The three lowest ¹Pᵉ levels of O⁶⁺, with the repulsion screened at κ = 0.3

Two electrons move in continuous space around a fixed nucleus of charge 8. In atomic units,
H = p₁²/2 + p₂²/2 − 8/r₁ − 8/r₂ + exp(−0.3r₁₂)/r₁₂.
The ¹Pᵉ sector has L = 1, even parity and symmetry in the positions of 1 and 2. It has no s orbitals, so its continuum starts at E∞ = −8, the 2p energy of O⁷⁺. Enclose its lowest levels E₁ ≤ E₂ ≤ E₃, relative to the binding energies Bₖ = E∞ − Eₖ, taking the bound on E₄ from a homotopy.

Bounds and the final ranges are rounded outwards (lower ends down, upper ends up), but Ritz values along the path to the nearest. Gaps, shortfalls and margins come from the printed numbers, unless stated otherwise.

The start. Dropping exp(−0.3r₁₂)/r₁₂ leaves the hydrogenic H(0), whose lowest ¹Pᵉ levels are at least −11.556 (2p3p), −10.000 (2p4p), −9.280 (2p5p), −8.889 (2p6p), −8.654 (2p7p), −8.500 (2p8p), −8.396 (2p9p), −8.320 (2p10p), −8.265 (2p11p) and −8.223 (2p12p).

The homotopy. H(t) = H(0) + t × exp(−0.3r₁₂)/r₁₂ increases with t, so a lower bound on a level holds for all later t. Each step picks a t at which level j is still under the known bound ρ on level j + 1, and bounds level j by Temple's inequality, Eⱼ ≥ ⟨H⟩ − σ²/(ρ − ⟨H⟩), for a function of 107 terms with variance σ². It starts from H(0)'s level 5, and rounds each bound down:
t | known | ⟨H(t)⟩ | σ² | new
1 | E₅ ≥ −8.654 | −8.8313 | 2.65e-6 | E₄ ≥ −8.832
So the index falls from 5 to 4, and that level's Ritz value at t = 1 is −8.831.

The lowest Ritz values along the path, in the homotopy's space of 107 terms:
t | E₁ | E₂ | E₃ | E₄
0 | −11.556 | −10.000 | −9.280 | −8.889
0.25 | −11.453 | −9.949 | −9.253 | −8.874
0.5 | −11.353 | −9.899 | −9.227 | −8.859
0.75 | −11.254 | −9.850 | −9.202 | −8.845
1 | −11.158 | −9.803 | −9.177 | −8.831

Temple and Lehmann. Take the bound on E₄ as ρ = −8.832. No level lies between E₃ and ρ, so (H − E₃)(H + 8.832) ≥ 0. Any ψ with ⟨H⟩ < −8.832 and variance σ² then gives E₃ ≥ ⟨H⟩ − σ²/(−8.832 − ⟨H⟩). Temple's bound uses the third Rayleigh–Ritz function, and Lehmann's the function that maximizes the right-hand side, among
ψ = AP(Ω) exp(−4r₁ − 1.4r₂) + AP(Ω − 2) exp(−6r₁ − 6r₂) + (1 ↔ 2),
where wⱼ = xⱼ + iyⱼ, A = w₁z₂ − z₁w₂, and each P(n) is any polynomial of degree n in r₁, r₂, r₁₂ (absent for n < 0). The table gives the Ritz upper bound, that function's variance, the two lower bounds, and the gap from Lehmann to Ritz.
Ω | terms | Ritz | σ² | Temple | Lehmann | gap/B₃ | seconds
1 | 4 | −4.1 | 12.2 | – | – | – | 0.05
2 | 10 | −8.9084 | 2.45 | −41 | −9.76 | 0.72 | 0.07
3 | 21 | −9.1737 | 0.02232 | −9.240 | −9.1795 | 0.0049 | 0.2
4 | 38 | −9.177381 | 8.27e-5 | −9.17763 | −9.17757 | 1.6e-4 | 0.5
5 | 63 | −9.177391 | 4.39e-5 | −9.17752 | −9.177427 | 3.1e-5 | 0.9
6 | 97 | −9.1773924 | 5.59e-6 | −9.177409 | −9.1773985 | 5.2e-6 | 2
7 | 142 | −9.177392527 | 6.47e-7 | −9.1773945 | −9.17739330 | 6.6e-7 | 3
Up to Ω = 1 the Ritz value exceeds −8.832, so no lower bound is given. At Ω = 3, by the unrounded values, Lehmann gives up about 0.0022 in ⟨H⟩ to cut σ² from 0.02232 to 0.00267. Interval arithmetic certifies −9.17739330 ≤ E₃ ≤ −9.177392527, and the upper bound gives the scale B₃ ≈ 1.177.

A certificate of 10 terms:
ψ = (1 − 2.641r₂ − 0.07234r₁₂ + 1.785r₂² + 0.03139r₂r₁₂ + 0.01174r₁₂² − 0.3692r₂³ − 0.004618r₂r₁₂² + 0.0145r₂⁴) A exp(−4r₁ − 1.4r₂) + (0.3468r₂r₁₂) A exp(−6r₁ − 6r₂) + (1 ↔ 2)
has ⟨H⟩ ≈ −9.17711 and σ² ≈ 4.84e-4. Subtracting 4.84e-4/0.34511 gives E₃ ≥ −9.1786, which is 0.0010 B₃ short of the upper bound. Refitting without each term in turn, with unrounded coefficients, multiplies the shortfall by 10, 14, 5.3, 12, 2.2, 2.1, 7.1, 3.2, 2.1, 1.2.

Where the slack in E₃ is. By quadrature, each range of the larger distance holds these shares of the Ritz function's probability and variance:
max(r₁, r₂) | probability at Ω = 6 | σ² at Ω = 3 | σ² at Ω = 6
below 0.2 | < 0.1% | 2.2% | 7.9%
0.2 to 1 | 1.9% | 72.9% | 42.1%
1 to 5 | 42.6% | 19.6% | 44.1%
5 to 10 | 55.5% | 5.3% | 5.4%
above 10 | < 0.1% | < 0.1% | 0.5%

Level 2. The lower bound on E₃, rounded down, now serves as ρ = −9.178, with
ψ = AP(Ω) exp(−4r₁ − 1.8r₂) + AP(Ω − 2) exp(−6r₁ − 6r₂) + (1 ↔ 2).
Ω | terms | Ritz | σ² | Temple | Lehmann | gap/B₂ | seconds
1 | 4 | −9.4469 | 3.10 | −21 | −11.2 | 0.97 | 0.05
2 | 10 | −9.80233 | 0.00405 | −9.8089 | −9.8045 | 0.0012 | 0.07
3 | 21 | −9.803096 | 2.99e-4 | −9.80358 | −9.80328 | 1.0e-4 | 0.2
4 | 38 | −9.8031043 | 3.74e-5 | −9.803165 | −9.803127 | 1.3e-5 | 0.4
5 | 63 | −9.8031051 | 6.13e-6 | −9.8031150 | −9.8031093 | 2.3e-6 | 0.8
At Ω = 2, by the unrounded values, Lehmann gives up about 4.4e-4 in ⟨H⟩ to cut σ² from 0.00405 to 0.00157. So −9.8031093 ≤ E₂ ≤ −9.8031051, and the upper bound gives the scale B₂ ≈ 1.803.

A certificate of 9 terms:
ψ = (1 − 2.28r₂ − 0.0771r₁ − 0.0674r₁₂ + 0.929r₂² + 0.0687r₁r₂ − 0.00907r₁r₁₂ + 0.0165r₁₂² − 0.0115r₁r₂²) A exp(−4r₁ − 1.8r₂) + (1 ↔ 2)
has ⟨H⟩ ≈ −9.80218 and σ² ≈ 0.00162. Subtracting 0.00162/0.62418 gives E₂ ≥ −9.8048, which is 9.4e-4 B₂ short of the upper bound. Refitted without each term in turn, the shortfall grows by factors of 41, 240, 1.2, 4.9, 810, 1.2, 1.1, 3.2, 1.1.

What mattered for E₂. With the space at Ω = 4 restricted in one way at a time, the unrounded bounds lie this far from the unrounded Ritz value at Ω = 5, in units of B₂:
restriction | terms | Ritz above | Lehmann below
full space | 38 | 4.5e-7 | 1.2e-5
without exp(−6r₁ − 6r₂) | 35 | 9.1e-7 | 1.8e-5
no r₁₂ in P | 17 | 2.3e-4 | 0.0031
even powers of r₁₂ in P | 24 | 3.4e-5 | 0.0011
P linear in r₁₂ | 28 | 2.8e-6 | 1.1e-4
P quadratic in r₁₂ | 34 | 5.1e-7 | 1.6e-5

Level 1. The lower bound on E₂, rounded down, now serves as ρ = −9.81, with
ψ = AP(Ω) exp(−4r₁ − 3r₂) + AP(Ω − 2) exp(−6r₁ − 6r₂) + (1 ↔ 2).
Ω | terms | Ritz | σ² | Temple | Lehmann | gap/B₁ | seconds
0 | 1 | −10.3 | 8.31 | −28 | −28 | 5.6 | 0.04
1 | 4 | −11.119 | 0.381 | −11.42 | −11.217 | 0.031 | 0.06
2 | 10 | −11.15666 | 0.0180 | −11.171 | −11.1591 | 7.7e-4 | 0.08
3 | 21 | −11.157881 | 4.42e-4 | −11.15821 | −11.157910 | 9.2e-6 | 0.3
4 | 38 | −11.15789739 | 4.24e-6 | −11.1579006 | −11.15789809 | 2.2e-7 | 0.5
So −11.15789809 ≤ E₁ ≤ −11.15789739, and the upper bound gives the scale B₁ ≈ 3.158.

A certificate of 8 terms:
ψ = (1 + 1.02r₁ − 0.421r₁r₂ + 0.0733r₁² + 0.0385r₂r₁₂ − 0.0126r₁₂² + 0.19r₂³ + 0.0464r₁r₂r₁₂) A exp(−4r₁ − 3r₂) + (1 ↔ 2)
has ⟨H⟩ ≈ −11.157710 and σ² ≈ 6.03e-4. Subtracting 6.03e-4/1.34771 gives E₁ ≥ −11.15816, which is 8.3e-5 B₁ short of the upper bound. Refitted without each term in turn, the shortfall grows by factors of 27, 26, 38, 1.7, 4.7, 1.7, 310, 7.1.

Uncertified moments of three trial functions for E₁, where a cusp is the mean logarithmic slope of ψ/A at contact:
function | Ritz, Ω = 2 | Lehmann, Ω = 2 | Ritz, Ω = 4
⟨r₁⟩ = ⟨r₂⟩ | 1.139 | 1.114 | 1.146
⟨r₁₂⟩ | 1.810 | 1.766 | 1.822
⟨1/r₁₂⟩ | 0.6160 | 0.6306 | 0.6136
cusp in r₁ (Kato's value: −4) | −3.974 | −3.996 | −4.000

What the starting level buys:
start at t = 0 | steps in t | E₄ ≥ | margin over E₃'s upper bound, in B₃
E₄ ≥ −8.889 | none | −8.889 | 0.25
E₅ ≥ −8.654 | 1 | −8.832 | 0.29
E₆ ≥ −8.5 | 1, 1 | −8.832 | 0.29
E₇ ≥ −8.396 | 1, 1, 1 | −8.832 | 0.29
E₈ ≥ −8.32 | 1, 1, 1, 1 | −8.832 | 0.29
E₉ ≥ −8.265 | 1, 1, 1, 1, 1 | −8.832 | 0.29
E₁₀ ≥ −8.223 | 1, 1, 1, 1, 1, 1 | −8.832 | 0.29

What follows. One unit of energy is about 27.211 eV, and the approximate values come from the lower ends. The last 2 columns show how far each lower bound falls short of the best upper one, divided by that level's scale.
k | Bₖ | ≈ Bₖ in eV | H(0) | Lehmann
1 | 3.15789739 to 3.15789809 | 85.9 | 0.13 | 2.2e-7
2 | 1.8031051 to 1.8031093 | 49.1 | 0.11 | 2.3e-6
3 | 1.177392527 to 1.177393300 | 32.0 | 0.087 | 6.6e-7
The fourth ¹Pᵉ level is bound by at most 0.84.